Weighted clusters for the spin-1 Heisenberg model on the triangular kagome lattice, J = (−1, 1)

Spins 1 sit on the infinite triangular kagome lattice (a kagome lattice with a small triangle set into each triangle). Its 2D cell has nine sites (A1 to A3, B1 to B6), and B5(0,−1) is B5 shifted by (0,−1) cells. Each cell's 18 bonds form two symmetry classes:
class 1, J₁ = −1: A1–B1, A1–B3, A1–B5(0,−1), A1–B6(0,−1), A2–B1, A2–B2, A2–B4, A2–B5, A3–B2, A3–B3, A3–B4(−1,0), A3–B6(−1,0) (making a connected net)
class 2, J₂ = 1: B1–B2, B1–B3, B2–B3, B4–B5, B4–B6, B5–B6 (making triangles)
H = Σ J Sᵢ·Sⱼ counts each bond once, with ħ = 1. Bound the ground-state energy per site, e.

Bounds are rounded outwards (lower ones down, upper ones up), and a tiny safety margin can shift even round values. Unless stated otherwise, gaps and percentages come from the printed numbers.

Let c₁, c₂ be the means of ⟨S·S⟩ over each class. Then e = −(4/3)c₁ + (2/3)c₂. Adding angular momenta shows −c₁ ≥ −1 on a bond and 3c₂ ≥ −3 on a triangle (B1, B2, B3). Multiplying by 4/3 and 2/9 and summing gives e ≥ −2.0000.

Any state bounds e from above. These repeat a unit along the given cell vectors, perhaps with commuting or disjoint gates on top, so that interval arithmetic can evaluate them on the infinite lattice.
optimized unit | repeated by | e ≤
nine unentangled spins | (1,0) (0,1) | −1 + 10⁻⁶
nine spins with 18 commuting gates exp(−iθSᶻSᶻ), one a bond, in local axes | (1,0) (0,1) | −1.0960
one 9-site cluster | (1,0) (0,1) | −1.1260
three 9-site clusters joined by six 3-site gates | (1,0) (1,−3) | −1.1327

For Anderson's cluster bound, spread one cell's total couplings, −12 for c₁ and 6 for c₂, over the matching terms in a cluster, to make an operator W. Averaged over its symmetry copies, ⟨W⟩ = 9e in the ground state, so e ≥ λ/9 for its lowest eigenvalue λ. The weights can be tuned, and other terms added with weights that cancel over equivalent places, since neither changes that average. These are six of 43 clusters tried with tuned weights, each the best trade-off of bound and simplicity in its size range, except IV, picked as a weaker contrast:
I, B1 with two of its four neighbours and one further site: B1, B2, B3, A3
II, B1 with its four neighbours: B1, B2, B3, A1, A2
III, a class-2 triangle with its three neighbours: B1, B2, B3, A1, A2, A3
IV, A1 with its four neighbours and two further sites: A1, B1, B3, B5(0,−1), B6(0,−1), B2, B4(0,−1)
V, B1 with its four neighbours and three further sites: B1, B2, B3, A3, A1, A2, B4(−1,0), B6(−1,0)
VI, B1 with its four neighbours and five further sites: B1, B2, B3, A3, A1, A2, B4, B6(0,−1), B5, B5(0,−1)

The table has certified lower bounds on e, with the number of free weights in brackets. The gap is from a row's best bound to the best trial state's energy, relative to that energy's magnitude, 1.1327.
cluster | sites | bonds by class | equal weights | tuned weights | added pair terms | added four-site terms | gap | seconds
I | 4 | 2+3 | −1.7165 | −1.2736 (1) | −1.2219 (2) | none free | 7.9% | <0.1
II | 5 | 4+3 | −1.3227 | −1.2097 (2) | −1.1899 (4) | −1.1897 (5) | 5.0% | 0.1
III | 6 | 6+3 | −1.1852 | none free | none free | none free | 4.6% | <0.1
IV | 7 | 4+6 | −1.6940 | −1.2604 (1) | −1.2092 (2) | none free | 6.8% | 0.2
V | 8 | 8+4 | −1.2222 | −1.1780 (5) | −1.1708 (14) | −1.1700 (32) | 3.3% | 3
VI | 10 | 10+5 | −1.2445 | −1.1737 (6) | −1.1698 (26) | not run | 3.3% | 34
On VI, tuned weights close 63% of the gap from −1.2445 and added pair terms 3.5%. The 6 sites of III beat the 7 of IV by 0.024.

Number the sites of V from 1 to 8. Each row's terms share its weight evenly.
for | terms | equal weight | mean in a ground state of that W | tuned weight
c₁ | 1–5, 1–6 | −3 | 0.495 | −4.01
c₁ | 2–4, 3–4 | −3 | 0.495 | −3.86
c₁ | 2–6, 3–5 | −3 | 0.495 | −3.67
c₁ | 4–7, 4–8 | −3 | 0.000 | −0.46
c₂ | 1–2, 1–3 | 3 | −0.789 | 3.82
c₂ | 2–3 | 1.5 | −0.789 | 2.08
c₂ | 7–8 | 1.5 | −2.000 | 0.1
Equal weights let c₂ be −2.000 on 7–8 but −0.789 on the equivalent 2–3. Tuning gives these two terms the weights 0.10 and 2.1, and both means become −0.786 in a mixture of the tuned W's lowest states. For total Sᶻ = 0, 1, 2, 3, 4, W's lowest levels are −10.6027, −10.6027, −10.5902, −10.4771, −10.3936, and no other sector goes below the least of them. With these rounded weights, interval Cholesky factorization proves W ≥ −10.6027, so e ≥ −1.1781. The table's −1.1780 comes from a separate certificate, with the weights tuned to seven decimals.

That optimum still tells apart operators that the lattice makes equivalent. Added terms equalize the sets (a), (b) and (c) in turn, each the best of up to four tried, using four of the nine further free weights.
set | added terms | mean just before its turn | weight
(a) | (S·S)² on 1–4 | 2.449 | −0.238
(a) | (S·S)² on 2–5, 3–6 | 2.616 | 0.238
(b) | (S·S)² on 1–2, 1–3 | 1.483 | 0.194
(b) | (S·S)² on 2–3 | 1.463 | −0.145
(b) | (S·S)² on 7–8 | 1.000 | −0.049
(c) | (S·S)² on 4–5, 4–6 | 1.556 | 0.135
(c) | (S·S)² on 5–6 | 1.448 | −0.135
The seven earlier weights are now −3.975, −3.624, −3.295, −1.106, 3.999, 1.755, 0.246. With this rounding, W ≥ −10.5454, so e ≥ −1.1718, a gain of 0.0063. With unrounded weights, the three steps bring 55%, 31% and 14% of the gain. The table's −1.1708 comes from a separate certificate, with all 14 free weights tuned to seven decimals.

The best lower bound is the table's entry for VI with added pair terms, whose certificate isn't printed. So −1.1698 ≤ e ≤ −1.1327, which is 0.1327 to 0.1698 below the unentangled state's −1. Diagonalizing 9 sites with periods (1,0) (0,1) gives an uncertified −1.1659.
uncertified mean | optimum of cluster VI | best trial state | difference × coefficient in e
c₁ | 0.4836 | 0.4716 | 0.0160
c₂ | −0.7875 | −0.7559 | 0.0211
The last column adds up to 0.0371, which is cluster VI's gap.

Retuning cluster V, without added terms, at other values of J₂ gives these bounds, beside its uncertified means:
J₂ | e ≥ | c₁ | c₂
0.25 | −1.1667 | 1.00 | 1.00
0.5 | −1.0001 | 0.86 | 0.44
0.75 | −1.0487 | 0.50 | −0.76
1.25 | −1.3107 | 0.48 | −0.81
1.5 | −1.4465 | 0.47 | −0.82
2 | −1.7264 | 0.44 | −0.85
Used as a trial state at another J₂, the original ground state has energy e + ((2/3)c₂)(J₂ − 1), which can't be below that row's bound. Since e ≤ −1.1327, J₂ = 2 gives c₂ ≥ (−1.7264 + 1.1327)/(2/3) ≥ −0.891 and J₂ = 0.75 gives c₂ ≤ (−1.0487 + 1.1327)/(−1/6) ≤ −0.504.